Spin-polarized electrons in the n = 2 Landau level at ν = 2/7 with finite-thickness Coulomb repulsion: bounds in the thermodynamic limit

Spin-polarized electrons are restricted to the n = 2 Landau level of the infinite plane, at filling ν = 2/7. In units of the magnetic length ℓ and e²/ℓ, the potential's Fourier transform is 2πf(q)/q with f = (8 + (9/2) q + (3/4) q²)/[8(1 + (1/2) q)³], the level's form factor is F(q) exp(−q²/4) with F = 1 − q² + (1/8) q⁴, and a uniform background cancels the q = 0 term. Bound e, the least energy per particle of a translation-invariant state.

Bounds are rounded outwards (lower ones down, upper ones up). Gaps come from the printed numbers.

A full level has the exchange energy −X, with X = ½∫ f F² exp(−q²/2) dq ≈ 0.23864 (rounded up), and uniform Hartree–Fock has e₀ = −νX ≈ −0.0682. Fourier components b_G of the local filling add Σ b_G² U(G)/(2ν), where U is the direct minus the exchange potential. These periodic states (the crystals are triangular), averaged over translations, bound e from above. Each shows its first shells with |b_G| > 0.002, with U at the unrounded G, and r collects the other shells and the rounding.
Stripes of wave number 1, G ≈ 1.00, 2.00, 3.00: e₀ + (7/4)·[2·0.249²·(−0.391) + 2·0.155²·(−0.328) + 2·0.046²·(−0.304) + r] ≤ −0.189, with r ≈ −0.004.
Electron crystal, G ≈ 1.44, 2.49, 2.88: e₀ + (7/4)·[6·0.170²·(−0.347) + 6·0.060²·(−0.323) + 6·0.036²·(−0.308) + r] ≤ −0.190, with r ≈ −0.0003.
Two-electron bubbles, G ≈ 1.02, 1.76, 2.04: e₀ + (7/4)·[6·0.163²·(−0.392) + 6·0.029²·(−0.328) + 6·0.004²·(−0.329) + r] ≤ −0.2013, with r ≈ −0.0119.
Three-electron bubbles, G ≈ 0.83, 1.44, 1.66: e₀ + (7/4)·[6·0.162²·(−0.347) + 6·0.024²·(−0.347) + 6·0.009²·(−0.331) + r] ≤ −0.188, with r ≈ −0.013.

The pair projector on relative angular momentum m has the Fourier transform 4π L_m(q²) exp(−q²/2), with Laguerre's L_m. A positive-definite interaction costs at least its Hartree energy less its self-energy, which for that projector is ν − (−1)^m per particle. Pairs with even m don't occur, so their energies can be changed freely, and the others can be lowered. So add any pair energies w_m with w_m ≤ 0 for odd m and P(q) = f F² + 2q Σ w_m L_m(q²) ≥ 0 for q ≥ 0. Then e ≥ −X − (5/7) Σ_even w_m + (9/7) Σ_odd w_m.
With w₀, …, w₆ = −0.0216, 0, −0.0107, −0.0069, −0.0148, −0.0043, 0, Σ w_m L_m(x) = −0.0583 + 0.1228 x − 0.1632 x²/2! + 0.1091 x³/3! − 0.0363 x⁴/4! + 0.0043 x⁵/5!, at x = q². An exact root count shows P ≥ 0, with local minima of 1.9×10⁻⁵ at q ≈ 1.09, 0.00079 at q ≈ 2.40 and 0.18 at q ≈ 3.68. So e ≥ −0.23864 + (−5/7)·(−0.0471) + (9/7)·(−0.0112) ≥ −0.2194.

The table gives the best such bound, with w_m to six places, as more m are used, so its rows are separate certificates that can beat the more coarsely rounded working above. It also describes the dual optimum (uncertified): the rings where P = 0, which carry all its structure factor, and its pairs per particle in each channel, which would be 4/7 without correlations.
m ≤ | e ≥ | gap | first rings, q | pairs, m = 1, 3, … | time
0 | −0.2387 | 28% | – | – | 40 ms
2 | −0.2387 | 28% | – | – | 0.1 s
4 | −0.2387 | 28% | – | – | 0.1 s
6 | −0.2193 | 14% | 1.09, 2.40, 3.72 | 0.53, 0, 0 | 0.3 s
8 | −0.2169 | 12% | 1.12, 2.30, 3.41 | 0.45, 0, 0, 0 | 0.3 s
12 | −0.2169 | 12% | 1.11, 2.29, 3.40 | 0.46, 0, 0, 0 | 0.2 s
20 | −0.2168 | 12% | 1.10, 2.27, 3.34 | 0.47, 0, 0, 0.03 | 0.5 s
32 | −0.2168 | 12% | 1.10, 2.26, 3.26 | 0.47, 0, 0, 0.09 | 1 s
So −0.2168 ≤ e ≤ −0.2013, with the lower bound from the row m ≤ 20, whose own certificate isn't printed. Gaps are shares of e₀ − (−0.2013) = 0.1331, and include the trial state's error.

Other fillings, with m ≤ 20:
ν | e ≥ | e ≤ | best state tried
1/6 | −0.2056 | −0.1928 | electron crystal
1/4 | −0.2139 | −0.1975 | two-electron bubbles
1/3 | −0.2203 | −0.2032 | two-electron bubbles
2/5 | −0.2246 | −0.2056 | three-electron bubbles
1/2 | −0.2278 | −0.2094 | three-electron bubbles